Onsager's bound for 8 ions in a round harmonic trap

8 classical point ions move in three dimensions: 4 of kind A (charge q = 3, stiffness s = 1) and 4 of kind B (charge q = 1, stiffness s = 2). A pair at distance r has the energy qq′/r, and the trap gives each particle qsρ²/2, where ρ is its distance from the centre. A charge 4 of the same sign is fixed at the centre. Enclose the lowest energy E₀.

Bounds are rounded outwards (lower ones down, upper ones up). Percentage gaps come from the printed bounds.

Onsager's idea is to smear each charge over a ball of radius a. By Newton's theorem that can only lower the repulsions, and it adds the self-energy 3q²/(5a). The result is a charged fluid, whose energy is convex in its density, so it can't lie below the fluid's equilibrium.

The fluid. A layer that encloses the charge y balances at ρ³ = y/s, and adds (3/2)(sy²)^(1/3) per unit charge, whose integral is 0.9(sy⁵)^(1/3). Stiffer kinds lie inside, with empty gaps between them.
kind | y | ρ | energy
B | 4 to 8 | 1.26 to 1.587 | 24.856
A | 8 to 20 | 2 to 2.714 | 103.825
The total is 128.681.

Smearing also raises a particle's trap energy by (3/10)qsa². The two costs are least at a³ = q/s, when the ball has the fluid's density, and then total 0.9q²/a. The table uses the unrounded a.
kind | a | cost each | cost in all
A | 1.4422 | 5.61623 | 22.465
B | 0.7937 | 1.13393 | 4.536
Subtracting 27.001 gives E₀ ≥ 101.68.

The best of 300 numerical descents gives 101.68 ≤ E₀ ≤ 107.31. Its particles lie at these ρ:
kind | fluid | crystal | 2a | median distance to the nearest particle of any kind
A | 2.00–2.71 | 4 at 2.09 | 2.88 | 2.24
B | 1.26–1.59 | 4 at 1.55 | 1.59 | 1.70

No two balls overlap in it, so the whole gap is the smeared crystal's energy above the fluid's. Relative to the correlation energy, 21.37, by which the crystal undercuts the 128.681 of the fluid, the gap is 26%. Other shapes, each at its best size, do no better:
smearing | lower bound | gap
hollow spheres | 100.33 | 33%
Gaussian clouds | 100.76 | 31%
balls of one radius, 1.26 | 100.10 | 34%

By the virial theorem the trap holds a third of E₀, so in any ground state its energy is between 33.89 and 35.77.